Two-electron density-matrix bounds for sulfur trioxide (SO₃), (12e, 10o)

The model geometry is planar D3h, with these bond lengths in Å: each S–O 1.44. H is the Coulomb Hamiltonian of 12 electrons in the 10 natural orbitals of a ¹A₁ CASSCF/cc-pVDZ solution, with 14 inner orbitals (8 a₁, 1 b₁, 5 b₂) kept full. This finite model is defined by its integrals in double precision, and its lower bounds say nothing about the continuum.

Orbitals (C2v labels; main atomic weights):
1 (a₁): σ(S–O); O 2p 51%, S 3s 46%
2 (b₁): π(S–O); S 3p 51%, O 2p 48%
3 (a₂): nonbonding π; O2/O3 2p 97%
4 (b₁): nonbonding π; O1 2p 65%, O2/O3 2p 32%
5 (a₁): σ(S–O1); O1 2p 50%, O2/O3 2p 28%
6 (b₂): σ(S–O2, S–O3); O2/O3 2p 76%, S 3p 18%
7 (b₁): π*(S–O); O 2p 50%, S 3p 48%
8 (a₁): σ*(S–O); S 3s 46%, O 2p 44%
9 (a₁): σ*(S–O1); S 3p 41%, O1 2p 13%, non-valence 24%
10 (b₂): σ*(S–O2, S–O3); S 3p 41%, O2/O3 2p 21%, non-valence 24%

The determinant Φ with occupations |2222220000⟩ lies at −621.9848 hartree. E is H's lowest singlet eigenvalue, in millihartree (mEh) from there, and −E will be called the correlation energy. How closely does each positivity condition bound E, and what does it forbid?

Energy bounds are rounded outwards (lower ones down, upper ones up). The gaps and percentages that follow come from the printed numbers, and are rounded down where marked ≥.

⟨H⟩ is linear in the one- and two-electron density matrices (the moments), so its minimum under conditions that every state obeys is a lower bound, here certified in interval arithmetic. The minimizing moments are called the optimum. With annihilators a, occupations n = a†a and their total N, ⟨B†B⟩ ≥ 0 for any linear combination B of monomials aa (D), a†a† (Q) or a†a (G). For aaa (T1) or a†aa (T2), the three-electron terms cancel in ⟨B†B + BB†⟩ ≥ 0. The moments are spin-invariant, and obey the sum rules ⟨X(N − 12)⟩ = ⟨XS_z⟩ = 0 for X = 1 or a†a. So the 12 electrons form 21 singlet and 45 triplet pairs, and the 8 holes 10 and 18. The 737 distinct moments fill blocks of these sizes.
operators | A₁ | A₂ | B₁ | B₂
D, Q, spin 0 | 20 | 10 | 14 | 11
D, Q, spin 1 | 10 | 10 | 14 | 11
G, spin 0 | 30 | 20 | 28 | 22
G, spin 1 | 30 | 20 | 28 | 22
T1, spin 1/2 | 88 | 77 | 87 | 78
T1, spin 3/2 | 26 | 34 | 30 | 30
T2, spin 1/2 | 268 | 232 | 264 | 236
T2, spin 3/2 | 114 | 111 | 117 | 108

H couples Φ by V = 158 mEh to a function with occupations |2212211100⟩ that lies Δ = 1370 above it, so those two alone reach about Δ/2 − √(V² + Δ²/4) = −18. Full CI (3,564 ¹A₁ functions) gives a state Ψ with the leading weights |2222220000⟩ 0.923, |2212211100⟩ 0.0098, |2221121100⟩ 0.0098, |2220222000⟩ 0.0069, |2202222000⟩ 0.0069, |1122221100⟩ 0.0033 and occupations 1.986, 1.985, 1.969, 1.969, 1.966, 1.966, 0.075, 0.051, 0.016, 0.016. Ψ proves E ≤ −137.844 and is numerically exact, so a lower bound's gap to that is its own slack. Among cheaper upper bounds, CISD (94 functions) gives −127.8, CISDT (467 functions) gives −132.9 and CISDTQ (1,425 functions) gives −137.693.

In the ladder, Pauli caps each spin orbital at one electron. An eigenvalue is the least value of a condition's mean square over B with coefficients of norm 1, and the last column has those below −10⁻⁵ of the next two conditions, at each optimum.
conditions | E ≥ | gap | gap over −E | seconds | eigenvalues
D | −9981 | 9843.156 | 7141% | 0.5 | Q −3.1, G −13
D+Pauli | −7948 | 7810.156 | 5666% | 0.6 | Q −1.0, G −9.8
DQ | −632 | 494.156 | 358% | 0.6 | G −0.64, T1 −0.28
DG | −176.6 | 38.756 | 28% | 0.9 | Q −0.076, T1 −0.070
DQG | −154.87 | 17.026 | 12% | 1.0 | T1 −0.0045, T2 −0.0072
DQG+T1 | −147.14 | 9.296 | 6.7% | 2.7 | T2 −0.0041
DQG+T2 | −138.780 | 0.936 | 0.68% | 18 | –
DQG+T1+T2 | −138.780 | 0.936 | 0.68% | 22 | –

D alone lets orbital 1 [σ(S–O)] hold 4.84 electrons, and Pauli closes 21% of the D gap.

The D+Pauli optimum violates Q, for example on orbital 3 [nonbonding π]. For B = a†₃↑a†₃↓, B†B = (1−n₃↑)(1−n₃↓) = 1 − n₃↑ − n₃↓ + n₃↑n₃↓ has the mean 0.008 in Ψ, but −0.966 in that optimum. In all, Q closes 94% of the D+Pauli gap. Imposing this inequality alone gains next to nothing.

The DQ optimum violates G, for example on orbitals 7 [π*(S–O)] and 10 [σ*(S–O2, S–O3)]. For B = a†₇↑a₁₀↑, B†B = (1−n₇↑)n₁₀↑ = n₁₀↑ − n₇↑n₁₀↑ has the mean 0.007 in Ψ, but −0.103 in that optimum. In all, G closes 97% of the DQ gap. Imposing this inequality alone gives E ≥ −619, or 2.7% of the gain from G. All of G on these 2 orbitals gives E ≥ −617, or 3.1% of that gain.

The DG optimum violates Q, for example on orbitals 3, 4 [nonbonding π]. Take B₁ = a†₃↑a†₃↓ and B₂ = a†₄↑a†₄↓.
rounded mean of | Ψ | DG
B₁†B₁ = (1−n₃↑)(1−n₃↓) = 1 − n₃↑ − n₃↓ + n₃↑n₃↓ | 0.008 | 0.001
B₂†B₂ = (1−n₄↑)(1−n₄↓) = 1 − n₄↑ − n₄↓ + n₄↑n₄↓ | 0.008 | 0.001
B₁†B₂ = a₃↓a₃↑a†₄↑a†₄↓ = a†₄↑a†₄↓a₃↓a₃↑ | 0.007 | −0.023
In the last column the cross term's size exceeds the Cauchy–Schwarz limit √(0.001×0.001) = 0.001. For B = B₁ + B₂, ⟨B†B⟩ = 0.001 + 0.001 − 2×0.023 = −0.044, against 0.030 in Ψ. In all, Q closes 56% of the DG gap. Imposing this 2×2 block alone gives E ≥ −176.2, or 1.8% of the gain from Q. All of Q on these 2 orbitals gives E ≥ −176.2, or 1.8% of that gain.

The DQG optimum violates T1, for example on orbitals 1 [σ(S–O)], 5 [σ(S–O1)], 6 [σ(S–O2, S–O3)], 9 [σ*(S–O1)] and 10 [σ*(S–O2, S–O3)]. Take B₁ = a₉↑a₅↑a₁↓ and B₂ = a₁₀↑a₆↑a₁↓ (braces are anticommutators).
rounded mean of | Ψ | DQG
{B₁†, B₁} = n₁↓n₅↑n₉↑ + (1−n₁↓)(1−n₅↑)(1−n₉↑) = 1 − n₁↓ − n₅↑ − n₉↑ + n₁↓n₅↑ + n₁↓n₉↑ + n₅↑n₉↑ | 0.0033 | −0.0003
{B₂†, B₂} = n₁↓n₆↑n₁₀↑ + (1−n₁↓)(1−n₆↑)(1−n₁₀↑) | 0.0033 | −0.0003
{B₁†, B₂} = [n₁↓ + (1−n₁↓)]a†₅↑a†₉↑a₁₀↑a₆↑ = a†₅↑a†₉↑a₁₀↑a₆↑ | 0.0018 | 0.0015
The last column's −0.0003 for B₁ is already impossible, and the cross term makes it worse. For B = B₁ − B₂, ⟨B†B + BB†⟩ = −0.0003 − 0.0003 − 2×0.0015 = −0.0036, against 0.0030 in Ψ. In all, T1 closes 45% of the DQG gap. Imposing this 2×2 block alone gives E ≥ −154.66, or 2.7% of the gain from T1. All of T1 on these 5 orbitals gives E ≥ −154.52, or 4.5% of that gain.

The DQG optimum violates T2, for example on orbitals 1 [σ(S–O)] and 8 [σ*(S–O)]. For B = a†₁↓a₈↑a₁↑, {B†, B} = n₁↑(1−n₁↓)n₈↑ + (1−n₁↑)n₁↓(1−n₈↑) = n₁↓ − n₁↑n₁↓ + n₁↑n₈↑ − n₁↓n₈↑ has the mean 0.0034 in Ψ, but −0.0011 in that optimum. In all, T2 closes 95% of the DQG gap. Imposing this inequality alone gives E ≥ −154.85, or 0.1% of the gain from T2. All of T2 on these 2 orbitals gives E ≥ −154.84, or 0.2% of that gain.

The DQG+T1 optimum violates T2, for example on orbitals 3, 4 [nonbonding π], 5 [σ(S–O1)], 6 [σ(S–O2, S–O3)] and 7 [π*(S–O)]. Take B₁ = a†₅↑a₇↑a₄↑ and B₂ = a†₆↑a₇↑a₃↑.
rounded mean of | Ψ | DQG+T1
{B₁†, B₁} = n₄↑(1−n₅↑)n₇↑ + (1−n₄↑)n₅↑(1−n₇↑) = n₅↑ − n₄↑n₅↑ + n₄↑n₇↑ − n₅↑n₇↑ | 0.0019 | 0.0009
{B₂†, B₂} = n₃↑(1−n₆↑)n₇↑ + (1−n₃↑)n₆↑(1−n₇↑) | 0.0019 | 0.0009
{B₁†, B₂} = −[n₇↑ + (1−n₇↑)]a†₄↑a†₆↑a₅↑a₃↑ = −a†₄↑a†₆↑a₅↑a₃↑ | 0.0006 | 0.0013
In the last column the cross term's size exceeds the Cauchy–Schwarz limit √(0.0009×0.0009) = 0.0009. For B = B₁ − B₂, ⟨B†B + BB†⟩ = 0.0009 + 0.0009 − 2×0.0013 = −0.0008, against 0.0026 in Ψ. In all, T2 closes 90% of the DQG+T1 gap. Imposing this 2×2 block alone gains next to nothing. All of T2 on these 5 orbitals gives E ≥ −147.08, or 0.7% of the gain from T2.

The optima's moments, here and above, are uncertified. In this selection, n with no arrow counts both spins, and S is an orbital's spin.
rounded mean of | Ψ | DQG+T1+T2 | DQG+T1 | DQG | DQ
n₁ | 1.986 | 1.985 | 1.984 | 1.982 | 1.883
n₂ | 1.985 | 1.985 | 1.981 | 1.979 | 1.855
n₃, n₄ | 1.969 | 1.968 | 1.963 | 1.959 | 1.608
n₅, n₆ | 1.966 | 1.966 | 1.965 | 1.963 | 1.830
n₇ | 0.075 | 0.076 | 0.084 | 0.087 | 0.434
n₈ | 0.051 | 0.052 | 0.060 | 0.065 | 0.716
n₉, n₁₀ | 0.016 | 0.017 | 0.019 | 0.020 | 0.118
a†₇↑a†₇↓a₃↓a₃↑ | −0.082 | −0.082 | −0.093 | −0.099 | −0.300
a†₈↑a†₈↓a₅↓a₅↑ | −0.054 | −0.054 | −0.060 | −0.066 | −0.129
a†₇↑a†₇↓a₂↓a₂↑ | −0.046 | −0.046 | −0.052 | −0.059 | 0.017
S₃·S₇ | −0.010 | −0.010 | −0.010 | −0.009 | −0.002
S₅·S₈ | −0.007 | −0.007 | −0.007 | −0.007 | −0.020

So −138.780 ≤ E ≤ −137.844. CISD provably holds at least 127.8/154.87 ≥ 82.5% of the correlation energy by DQG, and 127.8/138.780 ≥ 92.0% by DQG+T1+T2.